Bosons with three-body repulsion on the rectangular lattice at fixed chemical potential: moment bootstrap

Each site of the infinite rectangular lattice holds any number of bosons, n = b†b. A site has 2 horizontal bonds and 2 vertical bonds.
H = −Σ_horizontal (b_i†b_j + h.c.) − ½ Σ_vertical (b_i†b_j + h.c.) + Σ n_i(n_i − 1) + (2/3) Σ n_i(n_i − 1)(n_i − 2) + ½ Σ n_i.
Bound e, the lowest energy per site over all particle numbers.

Bounds and proved ranges are rounded outwards (lower ends down, upper ends up). Gaps come from the rounded bounds.

For a first lower bound, dropping (b_i − b_j)†(b_i − b_j) ≥ 0 from every bond leaves n(n − 1) + (2/3)n(n − 1)(n − 2) − (5/2)n on each site. For n = 0, 1, 2, … this convex function starts 0, −5/2, −3, 5/2, 18, so e ≥ −3.

Trial states give the upper bounds −1.579 from a mean-field product with ⟨n⟩ = 1.12 and |⟨b⟩| = 1.00; −1.615 from a product of clusters of 4 sites.

The bootstrap works with the moments of a large periodic lattice's ground state, which stays a ground state when averaged over the space group, complex conjugation and the global phase. Let 1 be a neighbour of site 0 across a horizontal bond and 2 be a neighbour across a vertical bond, and average over the choices. Then
e = ½⟨n⟩ + ⟨b†²b²⟩ + (2/3)⟨b†³b³⟩ − 2⟨b₀†b₁⟩ − ⟨b₀†b₂⟩.
Minimizing this under constraints that the ground state obeys gives a lower bound. For any operators O, the matrix ⟨O†O′⟩ is positive (positivity), and ⟨[H, O]⟩ = 0 (stationarity). As no O can lower the energy, the matrix G(O, O′) = ½⟨O†[H, O′] + O′†[H, O]⟩ is positive too (stability). For example,
G(b, b) = −½⟨n⟩ − 2⟨b†²b²⟩ − 2⟨b†³b³⟩ + 2⟨b₀†b₁⟩ + ⟨b₀†b₂⟩
G(b†, b†) = 1/2 + (9/2)⟨n⟩ + 8⟨b†²b²⟩ + 2⟨b†³b³⟩ − 2⟨b₀†b₁⟩ − ⟨b₀†b₂⟩
G(n, n) = 2⟨b₀†b₁⟩ + ⟨b₀†b₂⟩
G(b², b²) = −3⟨b†²b²⟩ − 8⟨b†³b³⟩ − 4⟨b†⁴b⁴⟩ + 4⟨b₀†²b₀b₁⟩ + 2⟨b₀†²b₀b₂⟩
G(b†b², b†b²) = −(5/2)⟨b†²b²⟩ − (29/2)⟨b†³b³⟩ − 12⟨b†⁴b⁴⟩ − 2⟨b†⁵b⁵⟩ + 4⟨b₀†²b₀b₁⟩ + 2⟨b₀†²b₀b₂⟩ + 2⟨b₀†³b₀²b₁⟩ + ⟨b₀†³b₀²b₂⟩
G(b†², b†²) = 6 + 60⟨n⟩ + 99⟨b†²b²⟩ + 40⟨b†³b³⟩ + 4⟨b†⁴b⁴⟩ − 8⟨b₀†b₁⟩ − 4⟨b₀†b₂⟩ − 4⟨b₀†²b₀b₁⟩ − 2⟨b₀†²b₀b₂⟩
G(b, b†b²) = −(5/2)⟨b†²b²⟩ − 6⟨b†³b³⟩ − 2⟨b†⁴b⁴⟩ + 2⟨b₀†²b₀b₁⟩ + ⟨b₀†²b₀b₂⟩

The first rung is positivity for the operators 1, b₀², b₀³, and b, b† and n on site 0 and its 4 neighbours. Later rungs add stationarity and stability, which grow with the moments in use, and these groups of operators with their adjoints (not counting any that the first rung has):
hops (8 operators): b_i†b_j, n_j on bonds at site 0
far (40 operators): b within three steps
two-step (28 operators): b_i†b_k for two-step paths that contain site 0
cubics (42 operators): b_i, n_i b_i, n_i b_j, b_i†b_j² on the hops' bonds
pairs (17 operators): b_i², b_i b_j there
quartics (25 operators): b_i†²b_i², b_i†²b_i b_j, n_i n_j there
integers: ⟨O†(n₀ − m)(n₀ − m − 1)O′⟩ is positive, for m = 0…3 and O of degree 2 or less
Each dual certificate is checked in interval arithmetic. Its residual is controlled by a priori bounds ⟨b†ᵏbᵏ⟩ ≤ 2.3, 3.4, 6.6, 14, … for k = 1, 2, …, which follow from G(bᵏ, bᵏ) ≥ 0.

Each row keeps the earlier constraints. Where there was a choice, the first column shows the gap that each candidate would leave, and the best was taken. Gaps to −1.615 are relative to the size of the best trial state's hopping energy, which is 3.07.
gap if added | added | moments | largest matrix | e ≥ | gap | seconds (other candidates excluded)
– | first rung | 13 | 6 | −3.063 | 47% | 0.02
– | stationarity and stability | 27 | 6 | −3.063 | 47% | 0.04
hops 19%, far 47%, two-step 26%, cubics 7.2%, pairs 47%, quartics 44%, integers 45%* | cubics | 101 | 26 | −1.835 | 7.2% | 0.06
hops 6.9%, far 5.3%, two-step 6.3%, pairs 7.1%, quartics 7.1%, integers 7.2% | far | 227 | 46 | −1.778 | 5.3% | 0.2
hops 5.1%, two-step 4.7%, pairs 5.3%, quartics 5.2%, integers 5.3% | two-step | 271 | 46 | −1.758 | 4.7% | 0.2
hops 4.3%, pairs 4.7%, quartics 4.6%, integers 4.6% | hops | 303 | 46 | −1.747 | 4.3% | 0.3
pairs 4.3%, quartics 4.0%, integers 4.1% | quartics | 675 | 67 | −1.739 | 4.0% | 0.9
pairs 4.0%, integers 3.6% | integers | 694 | 67 | −1.727 | 3.6% | 1
– | pairs | 703 | 67 | −1.726 | 3.6% | 1
The last rung has 33 stationarity equations. Its gap is 4.8% without cubics, 4.6% without far, 4.5% without two-step, 4.4% without hops, 4.1% without stability, 4.1% without quartics, 4.0% without integers and still 3.6% without pairs or without stationarity. An asterisk means that the solver stalled short of the optimum, and the entry is the best that was certified with those constraints or some of them.

Some optimal moments of the first and last rungs follow. They are uncertified, and quantities at an optimum use their unrounded values. Extremizing a moment on the last rung, with the energy held below the best trial state's, proves a range for it. A dash marks a first-rung moment that isn't in e.
moment | first rung | last rung | proved range
⟨n⟩ | 1.75 | 1.18 | 0.93 to 1.33
⟨b†²b²⟩ | 1.31 | 0.78 | 0.44 to 0.99
⟨b₀†b₁⟩ | 1.75 | 1.08 | 0.86 to 1.18
⟨b₀†b₂⟩ | 1.75 | 1.05 | 0.80 to 1.15
⟨n₀n₁⟩ | – | 1.27 | 0.75 to 1.65
⟨b†³b³⟩ | 0.00 | 0.17 | 0.05 to 0.38
The bounds leave open whether the density is exactly 1. In all, −1.726 ≤ e ≤ −1.615. Fitted to the last rung's moments, the operator A ≈ b₀ + 0.17n₀b₀ − 0.45 Σ_horizontal b_j − 0.25 Σ_vertical b_j + 0.1n₀ Σ_horizontal b_j + 0.069n₀ Σ_vertical b_j − 0.036 Σ_horizontal n_j b_j − 0.025 Σ_vertical n_j b_j has ⟨A†A⟩ = 0.00059 before rounding, against 1.2 for its first term alone, so its square is a nearly tight constraint.

With stationarity, stability, cubics, far and two-step added, at other chemical potentials:
coefficient of Σ n | e ≥ | trial state's e | ⟨n⟩
3/2 | −0.741 | −0.645 | 0.57 to 1.06
1 | −1.21 | −1.08 | 0.73 to 1.26
0 | −2.39 | −2.22 | 1.02 to 1.58
−1/2 | −3.09 | −2.89 | 1.14 to 1.71